Boundary terms in a cluster bound for the Hubbard model on a chain with pentagons and four sites per cell at n = 1

Spin-½ electrons move on an infinite one-dimensional lattice with sites A, B, C and D in each cell. Each cell's bonds, with the far end's cell offset in brackets, are of four types:
  α: A–B
  β: A–C
  γ: B–D, D–B(1)
  δ: B–C(1), C–B(1)
Coordination numbers are 2 for A and D, 5 for B, and 3 for C.

  H = −Σ_bonds t T_ij + Σ_sites U d_i,

with T_ij = Σ_σ (c†_iσ c_jσ + h.c.), n_i = n_i↑ + n_i↓ and d_i = n_i↑ n_i↓. Here t = 1 and U = 1. There is n = 1 electron per site, and e is the ground-state energy per site.

Take the cluster A0 B0 C0 D0 A1 B1, with sites numbered 1 to 6 in that order. Sites are named by position, so B1 is site B of cell 1. Which equalities between the means of equivalent operators raise its lower bound on e most, once the weights of H's own terms are optimized?

Bounds are rounded outwards (lower ones down, upper ones up), and a tiny safety margin can shift even round values. Gaps and percentages come from the printed numbers.

Averaging a ground state over the lattice's symmetries keeps its energy and gives equivalent terms equal means. So if a cluster operator h has the same total coefficient, for each type of term, as one cell of H − μ Σ n_i, then 4e − 4μ = ⟨h⟩, which is at least the lowest level λ of h over all sectors of particle number and Sᶻ. Each bound has its own best μ, and a cluster's means refer to a mixture of the lowest states of h with the right density. The cluster has the bonds α 12 56, β 13, γ 24 46, δ 36. Equal weights give
  h = −0.5(T_12 + T_56) − (T_13 + T_24 + T_46) − 2 T_36 + 0.5(d_1 + d_2 + d_5 + d_6) + (d_3 + d_4) − μ[0.5(n_1 + n_2 + n_5 + n_6) + (n_3 + n_4)],
and e ≥ −1.6566 at μ ≈ 0.05. The largest sector has 400 states. Some of the means that should agree are (uncertified)
  d_1 0.252, d_5 0.058;
  d_2 0.299, d_6 0.263;
  T_12 0.632, T_56 1.022;
  T_24 1.728, T_46 0.712;
  n_1 1.097, n_5 0.702;
  n_2 1.150, n_6 1.052.
The optimized weights, at μ = 0.08, round to
  h = −0.58 T_12 − 0.42 T_56 − T_13 − 0.52 T_24 − 1.48 T_46 − 2 T_36 + 0.89 d_1 + 0.11 d_5 − 0.03 d_2 + 1.03 d_6 + d_3 + d_4 + 0.07 n_1 − 0.15 n_5 + 0.34 n_2 − 0.42 n_6 − 0.08 n_3 − 0.08 n_4.
With 0, 1, 2, … electrons the lowest levels are about 0.00, −2.92, −5.51, −6.01, −6.32, −6.507, −6.511, −6.502, −6.44, −4.92, −3.20, −0.07, 3.36. The proved minimum gives e ≥ [−6.5115 + 0.08 × 4]/4 ≥ −1.5479. A separate certificate, not shown, has less rounded coefficients, and its own minimum over all particle numbers gives −1.5464.

Upper bounds come from trial states. Uncorrelated sites, filled at random so as to minimize just the on-site terms, have energy 0. A Hartree–Fock state with no appreciable local spins and about equal densities on equivalent sites gives e ≤ −1.2168. Matrix-product states of bond dimension 16, 40 and 100 give e ≤ −1.1781, −1.2221 and −1.2318. A gap is the distance from a lower bound to −1.2318, relative to the energy 1.2318 gained over the uncorrelated sites.

If operators F and G are equivalent in the lattice, a multiple of F − G may be added to h, and the best one forces ⟨F⟩ = ⟨G⟩. We write S_i for the spin at i, X_ij = Σ_σ (c†_iσ c_jσ + h.c.) n_i,−σ, S_ij = ½ c†_i σ c_j + h.c. (σ being the Pauli matrices) and R_kij = c†_k↑ c†_k↓ (c_i↓ c_j↑ + c_j↓ c_i↑) + h.c. For the five types of operator whose means disagree most, among simple ones on up to three orbitals, imposing just the most violated relation gives
  n_4 T_16 − n_4 T_25, with mean 1.236: e ≥ −1.5233;
  n_2 T_16 − n_6 T_25, with mean 1.075: e ≥ −1.5282;
  n_2 T_45 − n_6 T_14, with mean 1.045: e ≥ −1.5167;
  T_16 − T_25, with mean 0.998: e ≥ −1.5290;
  n_5 T_16 − n_1 T_25, with mean 0.914: e ≥ −1.5296.
Each step below makes such trials and keeps the best, reoptimizing all coefficients. An arrow is a translation, and ~ another symmetry.
step | F | G | their sites | ⟨F⟩, ⟨G⟩ before | both after | lower bound | its rise as a share of the starting gap
1 | n_2 T_45 | n_6 T_14 | B0 D0 A1 ~ B1 A0 D0 | 0.549, −0.496 | −0.264 | −1.5167 | 9.4%
2 | T_16 | T_25 | A0 B1 ~ B0 A1 | −0.065, −0.804 | −0.200 | −1.5022 | 4.6%
3 | T_45 | T_14 | D0 A1 ~ A0 D0 | −0.019, −0.121 | −0.072 | −1.4993 | 0.9%
4 | X_51 | X_15 | A1 A0 ~ A0 A1 | −0.529, −0.599 | −0.575 | −1.4988 | 0.2%
5 | S_2·S_14 | S_6·S_45 | B0 A0 D0 ~ B1 D0 A1 | −0.155, −0.186 | −0.181 | −1.4985 | 0.1%
6 | S_1·S_25 | S_5·S_16 | A0 B0 A1 ~ A1 A0 B1 | 0.218, 0.186 | 0.197 | −1.4982 | 0.1%
7 | R_124 | R_546 | A0 B0 D0 ~ A1 D0 B1 | −0.010, −0.034 | −0.023 | −1.4980 | 0.1%
8 | X_45 | X_41 | D0 A1 ~ D0 A0 | 0.065, 0.040 | 0.051 | −1.4978 | 0.1%
9 | n_6 S_4·S_5 | n_2 S_1·S_4 | B1 D0 A1 ~ B0 A0 D0 | 0.035, 0.018 | 0.022 | −1.4977 | 0.03%

Optimizing the weights of H's terms imposes 6 relations and gives −1.5464. Whole families, with P_ij = c†_i↑ c†_i↓ c_j↓ c_j↑ + h.c. and Y_ij = Σ_σ (c†_iσ c_jσ + h.c.)(n_i,−σ − n_j,−σ)², add to that:
family | more relations | lower bound | share of that gap closed
+ T_ij | 2 | −1.4993 | 15%
+ n_k T_ij | 14 | −1.5004 | 15%
+ X_ij | 10 | −1.5043 | 13%
+ S_k·S_ij | 14 | −1.5044 | 13%
+ d_k T_ij | 14 | −1.5066 | 13%
+ R_kij | 14 | −1.5124 | 11%
+ Y_ij | 4 | −1.5156 | 10%
+ n_k S_i·S_j | 14 | −1.5282 | 5.8%
+ d_k S_i·S_j | 14 | −1.5312 | 4.8%
+ S_i·S_j | 4 | −1.5430 | 1.1%
+ n_k n_i n_j | 4 | −1.5435 | 0.9%
+ P_ij | 4 | −1.5441 | 0.7%
+ n_i n_j | 4 | −1.5441 | 0.7%
+ n_i d_j | 10 | −1.5443 | 0.7%
+ d_i d_j | 4 | −1.5454 | 0.3%
+ the families on up to two orbitals together | 42 | −1.4974 | 16%
+ the families on up to three orbitals together | 130 | −1.4966 | 16%
The first eight families' largest mismatches at the optimized weights are T_16 0.028 against T_25 −0.970; n_4 T_16 0.163 against n_4 T_25 −1.073; X_61 0.017 against X_25 −0.553; S_2·S_45 0.235 against S_6·S_14 −0.010; d_2 T_45 0.224 against d_6 T_14 −0.122; R_614 0.013 against R_245 −0.325; Y_16 0.012 against Y_25 −0.615; n_4 S_1·S_6 0.007 against n_4 S_2·S_5 −0.113.
The last row took 4 s from a warm start, and the nine chosen relations reach 98% of its gain over their starting point.

The gap 0.2648 of the best bound splits among the terms of H by the difference of their uncertified means:
term | coefficient per site | mean in the bound | in the best trial state | part of the gap
d_i on A | 0.25 | 0.2294 | 0.2488 | 0.0049
d_i on B | 0.25 | 0.2784 | 0.2478 | −0.0077
d_i on C | 0.25 | 0.2172 | 0.2345 | 0.0043
d_i on D | 0.25 | 0.1344 | 0.1430 | 0.0022
T_ij on α bonds | −0.25 | 0.8789 | 0.8264 | 0.0131
T_ij on β bonds | −0.25 | 1.1231 | 1.5777 | −0.1137
T_ij on γ bonds | −0.5 | 1.0844 | 1.0081 | 0.0382
T_ij on δ bonds | −0.5 | 1.3375 | 0.6906 | 0.3235

Result: −1.4966 ≤ e ≤ −1.2318, a gap of 21%. The lower bound comes from adding the families on up to three orbitals together, by a separate certificate that is not shown. The best mean-field energy found, −1.2168, is too high by 0.0150 to 0.2798.